Stark shift of 2-cyanothiophene at 10 kV/cm

Treat 2-cyanothiophene (SMILES N#Cc1cccs1) as a rigid rotor with principal axes a, b and c, ignoring nuclear spin. Its calculated dipole (B3LYP/def2-SVPD) is 4.8 D along the a axis and 0.8 D along the b axis. With no angular momentum about the field, a state is a function of the field's direction n = (x, y, z) in the frame (a, b, c). In GHz, with its rounded rotational constants, a coupling of 0.5034 per D·kV/cm and L = −i n×∇ on the unit sphere,

H = 5.33 L_x² + 1.8 L_y² + 1.34 L_z² − 24.2x − 4y.

Bound its lowest eigenvalue E, and how well 10 kV/cm orients the dipole. All claims are about this model, not about experiment.

Bounds, including derived ones and any figure marked "at least", are rounded outwards (lower ones down, upper ones up), and the field term's minimum is rounded down. Gaps and percentages come from the printed bounds.

The field term alone gives E ≥ −24.5284. To use the kinetic energy, take Barta's bound E ≥ min Hψ/ψ with ψ = exp(k·n). The linear part of this local energy is (3.14k_x − 24.2)x + (6.67k_y − 4)y, when k_z = 0, and the rest is −5.33(n×k)_x² − 1.8(n×k)_y² − 1.34(n×k)_z². Cancelling the linear part, with k ≈ (7.71, 0.6, 0), proves E ≥ −108.9, worse than before. The better choice k = (2.3, 0.3, 0) has

Hψ/ψ ≈ −16.978x − 1.999y − 0.1206x² + 1.8492xy − 7.0886y² − 10.0017z².

Add 10.002(x² + y² + z² − 1), which is zero, and complete the squares:

9.881(x + 0.09357y − 0.8591)² + 2.827(y − 0.07258)² + 0.0003z² − 17.3097.

Done in exact fractions, this gives E ≥ −17.310.

From above, k = (2.75, 0.32, 0) has |⟨n⟩| = coth 2|k| − 1/(2|k|) = 0.8194314, with |k| = 2.768556, and energy (0.8194314/2.768556)(1.57·2.75² + 3.335·0.32² − 24.2·2.75 − 4·0.32). Hence E ≤ −16.460.

For a convergent ladder, keep the spherical harmonics up to J, and within the rest replace the field term by its minimum, about −24.5284. That lowers H and leaves only shell J + 1 coupled; higher shells lie above 1.34(J + 2)(J + 3) − 24.5284. At J = 0 the coupled levels solve E = −24.2²/[3(−21.39 − E)] − 4²/[3(−17.86 − E)], the rest of shell 1 lies at −17.40, and the bound is the least of all these.

J | lower | Ritz (upper) | gap/|E| | time
0 | −29 | 0 | 176% | 4 ms
1 | −24 | −12 | 73% | 5 ms
2 | −18.2 | −15.7 | 15% | 5 ms
3 | −16.58 | −16.41 | 1.0% | 7 ms
4 | −16.4916 | −16.4845 | 0.043% | 7 ms
5 | −16.48885 | −16.48865 | 0.0012% | 8 ms
6 | −16.488787 | −16.488783 | 2.4×10⁻⁵% | 10 ms
7 | −16.488786 | −16.488785 | 6.1×10⁻⁶% | 10 ms

So the exponentials miss E by 5.0% from below and 0.17% from above, and the ladder passes them at J = 3 and J = 4. Second-order perturbation theory, −(24.2²/3.14 + 4²/6.67)/3 = −63.0, is too low by at least 46. Harmonic libration about the field, with quanta 8.108 and 9.639, gives half their sum less 24.5284, or −15.65, too high by at least 0.83. Taken alone, the dipole along a gives [−16.295, −16.294] and the dipole along b gives [−0.74410, −0.74409]; their sum is too low by at least 0.54.

E is concave in the field, and its slope against the relative field is −√(24.2² + 4²)⟨cos⟩, for the angle between dipole and field. At 9.9 and 10.1 kV/cm it is at least −16.28811 and −16.68969, against at most −16.48878 midway. So (−16.28811 + 16.48878)/0.01 ≤ √(24.2² + 4²)⟨cos⟩ ≤ (−16.48878 + 16.68969)/0.01, and for 2-cyanothiophene ⟨cos⟩ lies in [0.81811, 0.81910]. The last Ritz state has ⟨n⟩ = (0.814, 0.097, 0), uncertified, for a dipole along (0.987, 0.163, 0). The next eigenvalue of this H, 3.14 above E without a field, lies in [−4.759377, −4.759375] by the last row's matrices, which is 11.7294 to 11.7295 above it.

Gaps and ratios use the printed bounds unless stated. Intermediate decimals and uncertified values are each rounded from full precision, but the libration estimate uses the printed ones. The comparisons with E use the table's best bounds, which are tighter than the worked exponentials'.